Temple's bound by hand for the lowest Pᵉ level of charges −3, −1, +9 with masses 5, 1, 45

Particles 1, 2 and 3 have charges −3, −1, +9 and masses 5, 1, 45, and move in continuous space. With ħ = 1,
H = p₁²/10 + p₂²/2 + p₃²/90 − 27/r₁ − 9/r₂ + 3/r₁₂,
where r₁ and r₂ are measured from particle 3 and p₃ = −p₁ − p₂.
The Pᵉ sector has L = 1 and even parity. It has no s orbitals, so its continuum starts at E∞ = −410.0625, the 2p energy of the pair (1, 3), whose reduced mass is 4.5. Enclose its lowest level E₁ with a single exponential, relative to the binding energy B = E∞ − E₁.

Bounds are rounded outwards (lower ones down, upper ones up). Gaps and the final percentages come from the printed numbers.

Removing the recoil. Particle 3's kinetic energy and a share of particle 1's attraction form a hydrogenic problem, with no s wave in this sector, so p₃²/90 − 2.7/r₁ ≥ −45 × 2.7²/8. That leaves an atom with a fixed centre:
H ≥ H′ = p₁²/10 + p₂²/2 − 24.3/r₁ − 9/r₂ + 3/r₁₂ − 41.00625

The next level. Removing the positive term 3/r₁₂ lowers the first levels to −420.1875 (2p2p), −414.5625 (2p3p), −412.5937… (2p4p) and −411.6825 (2p5p). On 2p2p, 2p3p and 2p4p, r₁₂ has the matrix D ≈ [0.55738, −0.19616, −0.082006; −0.19616, 1.3897, −0.41767; −0.082006, −0.41767, 2.5560], and by Cauchy–Schwarz 1/r₁₂ is at least the operator that is D⁻¹ on them and 0 elsewhere (Bazley's projection). Adding 3D⁻¹ to their energies gives [−414.4350, 0.9122, 0.3336; 0.9122, −412.1476, 0.4239; 0.3336, 0.4239, −411.3400], with eigenvalues −414.763, −412.147 and −411.013. 2p5p and the higher states stay put, so, rounding down, E₂ ≥ −412.15. With no level in between, (H − E₁)(H + 412.15) ≥ 0, which is Temple's E₁ ≥ ⟨H⟩ − σ²/(−412.15 − ⟨H⟩) for a state with ⟨H⟩ < −412.15 and variance σ².

An uncorrelated function. Take φ = A exp(−60.8r₁ − 1.6r₂), with wⱼ = xⱼ + iyⱼ, A = w₁z₂ − z₁w₂ and θᵢ the angle at particle i:
Hφ/φ ≈ −412.04622 + 1/(45r₁) − 5.7289/r₂ + 3/r₁₂ − 2.1618 cos θ₃.
Here ⟨1/r₁⟩ = 30.4, ⟨1/r₂⟩ = 0.8, ⟨1/r₁₂⟩ ≈ 0.79945 and ⟨cos θ₃⟩ = 0, so ⟨H⟩ ≈ −412.04622 + 0.67556 − 4.58312 + 2.39835 = −413.55543, which rounds up to −413.555. Also ⟨1/r₁₂²⟩ ≈ 0.85159, ⟨1/r₁²⟩ = 92416/75, ⟨1/(r₁r₁₂)⟩ ≈ 24.309, ⟨1/r₂²⟩ = 64/75, ⟨1/(r₂r₁₂)⟩ ≈ 0.85169, ⟨cos² θ₃⟩ = 0.2 and ⟨cos θ₃/r₁₂⟩ ≈ 0.0069780. The covariances of 1/r₁, 1/r₂, 1/r₁₂ and cos θ₃ are
[308.1, 0, 0.005720, 0; 0, 0.2133, 0.2121, 0; 0.005720, 0.2121, 0.2125, 0.006978; 0, 0, 0.006978, 0.2000].
Weighted by the coefficients in Hφ/φ, the diagonal gives 0.152 + 7.001 + 1.913 + 0.935 and the cross terms −7.380, so σ² ≈ 2.62. Subtracting 2.62/1.405 gives −415.420 ≤ E₁ ≤ −413.555.

A correlated function. Take φ = A exp(−60.8r₁ − 1.6r₂ − 0.15r₁₂):
Hφ/φ ≈ −412.0597 + 1/(45r₁) − 5.7289/r₂ + 3.36/r₁₂ − 1.824 cos θ₁ − 0.24 cos θ₂ − 2.1618 cos θ₃.
Here ⟨1/r₁⟩ ≈ 30.402, ⟨1/r₂⟩ ≈ 0.87494, ⟨1/r₁₂⟩ ≈ 0.87434, ⟨cos θ₁⟩ ≈ 0.026294, ⟨cos θ₂⟩ ≈ 0.99918 and ⟨cos θ₃⟩ ≈ 0.0024651, so ⟨H⟩ ≈ −412.0597 + 0.6756 − 5.0124 + 2.9378 − 0.0480 − 0.2398 − 0.0053 = −413.7518, which rounds up to −413.751. The covariances of 1/r₁, 1/r₂, 1/r₁₂, cos θ₁, cos θ₂ and cos θ₃ are
[308.1, 6.254e-4, 0.006671, −0.1597, 0.008339, −0.01498; 6.254e-4, 0.2551, 0.2535, 0.008339, −6.987e-4, −1.724e-6; 0.006671, 0.2535, 0.2541, −1.831e-5, −6.960e-4, 0.008339; −0.1597, 0.008339, −1.831e-5, 0.1999, −2.289e-5, −0.1997; 0.008339, −6.987e-4, −6.960e-4, −2.289e-5, 5.918e-6, −2.298e-5; −0.01498, −1.724e-6, 0.008339, −0.1997, −2.298e-5, 0.2000].
Weighted by the coefficients in Hφ/φ, the diagonal gives 0.152 + 8.372 + 2.869 + 0.665 + 0.0000003 + 0.935 and the cross terms −11.267, so σ² ≈ 1.726. Subtracting 1.726/1.601 gives −414.830 ≤ E₁ ≤ −413.751.

For scale, a separate calculation with 111 Hylleraas terms gives −414.4828008 ≤ E₁ ≤ −414.4827961, whose upper end gives B ≈ 4.42. These are several choices of exp(−αr₁ − βr₂ + γr₁₂), some tuned on a coarse grid:
choice | α, β, γ | E₁ ≤ | σ² | E₁ ≥ | gap/B
hydrogenic | 60.75, 4.4021…, 0 | −413.397 | 19.4 | −429.0 | 3.5
tuned for ⟨H⟩ at γ = 0 | 60.8, 3, 0 | −414.473 | 3.01 | −415.77 | 0.29
tuned for Temple at γ = 0 | 60.8, 1.6, 0 | −413.555 | 2.62 | −415.420 | 0.42
tuned for ⟨H⟩ | 60.8, 2.8, −0.15 | −414.480 | 0.826 | −414.835 | 0.080
tuned for Temple | 60.8, 1.6, −0.15 | −413.751 | 1.726 | −414.830 | 0.24
exact cusps | 60.75, 4.4021…, 1.25 | −414.197 | 88.8 | −457.6 | 9.8

One more term, ψ = (1 + t f) A exp(−60.8r₁ − 1.6r₂ − 0.15r₁₂), with t chosen for the lower bound:
f | t | E₁ ≤ | σ² | E₁ ≥ | gap/B
(r₁ − r₂)² | −0.013 | −413.795 | 1.587 | −414.760 | 0.22
r₁r₂ | 0.03 | −413.750 | 1.5905 | −414.745 | 0.23
r₁ | 0.053 | −413.752 | 1.56 | −414.726 | 0.22
r₂² | 0.048 | −413.588 | 1.765 | −414.816 | 0.28
The table leaves out f = r₁₂, r₁₂², r₁r₂ cos θ₃, r₂ and (r₁₂ − r₂), each of which removes under 3% of the lower bound's error. For f = r₁, in Lehmann's form, E₁ ≥ −412.15 + ‖(H + 412.15)ψ‖²/⟨ψ|H + 412.15|ψ⟩ ≈ −412.15 − (4.2924 − 6.0011t + 60.351t²)/(1.6019 + 0.14376t − 0.10736t²), which at t = 0.053 is at least −414.726.

Measured from −414.4827961, that function's upper bound is 17% of B higher and its lower bound 5.5% lower, against 130% without repulsion. Bazley's small matrix itself gives E₁ ≥ −414.77, which is 6.5% lower.